A three-state model of the dipole moment μ_z of CuS, bounded by hand

CuS has a bond of 2.10 Å, with z pointing from Cu to S. Take the Coulomb Hamiltonian Ĥ of 5 electrons (40 more are frozen) in 10 orbitals: 11σ² 5π³ of Hartree–Fock (ROHF) in def2-TZVP, and the 7 virtual combinations with the largest summed exchange integrals with them. A is the dipole moment μ_z, Σqz over all charges q, about the centre of nuclear charge (in D).

Keep only the ROHF determinant Φ and the normalized parts 11σ 5π → 6π 2δ of ĤΦ and 5π → 6π of AΦ. In that order, rounding defines a finite model. With rows separated by semicolons, the energy above Φ's, in 0.01 Eh, is
H = [0, 16, 0; 16, 156, −1; 0, −1, 76],
and A = −5.919 + 0.1B, with
B = [0, 0, 40; 0, −22, 14; 40, 14, −4].
Enclose ⟨B⟩ in the lowest eigenvector ψ of H, whose eigenvalue is E₀. Bounds are rounded outwards.

The bounds on s² and 2sΔ, and the second proof's energy U, are rounded up before they are used. Widths and the percentage come from the printed numbers.

Without its first row and column, H has Gershgorin discs that start at 156 − 1 = 155 and 76 − 1 = 75. By interlacing, its second eigenvalue is at least β = 75. The discs of B give −58 ≤ B ≤ 50. A trial vector with mean energy U and variance σ² is within an angle of ψ whose sine s obeys s² ≤ σ²/(σ² + (β − U)²). If B has mean b and variance Δ² in it, splitting ψ along and across it gives b − 2sΔ − s²(b + 58) ≤ ⟨B⟩ ≤ b + 2sΔ + s²(50 − b).

Φ itself has U = b = 0, σ² = 16² = 256 and Δ² = 40² = 1600. So s² ≤ 256/(256 + 75²) ≈ 0.0436, 2sΔ ≤ 16.8, and ⟨B⟩ lies in [−20, 19].

First-order perturbation theory gives (1, −16/156, 0/76), and 20 times that rounds to v = (20, −2, 0). Then v·v = 404, Hv = (−32, 8, 2) and Bv = (0, 44, 772), so U = −656/404 ≈ −1.6237624, σ² = 1092/404 − U² ≈ 0.066366, b = −88/404 ≈ −0.218 and Δ² = 597920/404 − b² ≈ 1480. So s² ≤ 0.066366/(0.066366 + 76.624²) ≈ 1.14×10⁻⁵, 2sΔ ≤ 0.260, and ⟨B⟩ lies in [−0.48, 0.05].

Correcting each entry but the first by its residual over H_ii − U gives (20, −2 − 4.8/157.6, −2/77.6), and 25 times that rounds to v = (500, −51, −1). Then v·v = 252602, Hv = (−816, 45, −25) and Bv = (−40, 1108, 19290), so U = −410270/252602 ≈ −1.62417558, σ² = 668506/252602 − U² ≈ 0.0085331, b = −95798/252602 ≈ −0.379 and Δ² = 373333364/252602 − b² ≈ 1478. So s² ≤ 0.0085331/(0.0085331 + 76.624²) ≈ 1.46×10⁻⁶, 2sΔ ≤ 0.0929, and ⟨B⟩ lies in [−0.48, −0.28].

A second proof needs no gap. If H + λB − L is positive, its mean in ψ gives λ⟨B⟩ ≥ L − E₀ ≥ L − U, with U = −1.62417 from the last v. Each L is just under the lowest eigenvalue of H + λB, found numerically, at the best of 12 round λ of each sign. For λ = 0.002 and L = −1.62498 that matrix is [1.62498, 16, 0.08; 16, 157.58098, −0.972; 0.08, −0.972, 77.61698]. Eliminating from the last row up, exactly but shown rounded, leaves [1.624898, 16.001002; 16.001002, 157.568808], and finally 1.624898 − 16.001002²/157.568808 ≈ 7×10⁻⁶. All pivots are positive, so ⟨B⟩ ≥ (−1.62498 + 1.62417)/0.002 = −0.405.

For λ = −0.002 and L = −1.62368 that matrix is [1.62368, 16, −0.08; 16, 157.66768, −1.028; −0.08, −1.028, 77.63168]. Eliminating from the last row up, exactly but shown rounded, leaves [1.623598, 15.998941; 15.998941, 157.654067], and finally 1.623598 − 15.998941²/157.654067 ≈ 4×10⁻⁶. All pivots are positive, so ⟨B⟩ ≤ (−1.62368 + 1.62417)/(−0.002) = −0.245.

The second proof's interval is 1.2 times narrower than the first proof's best. Together they put ⟨B⟩ in [−0.405, −0.28], and this model's ⟨A⟩ in [−5.9595, −5.947] D. Diagonalization (uncertified) gives E₀ = −1.62425, a second eigenvalue of 76.0 against β = 75, and ⟨B⟩ = −0.324, of whose size the width is 39%. With all ²B₂ states of these orbitals, ⟨A⟩ would be −6.03; the bounds cover neither the truncation nor the rounding.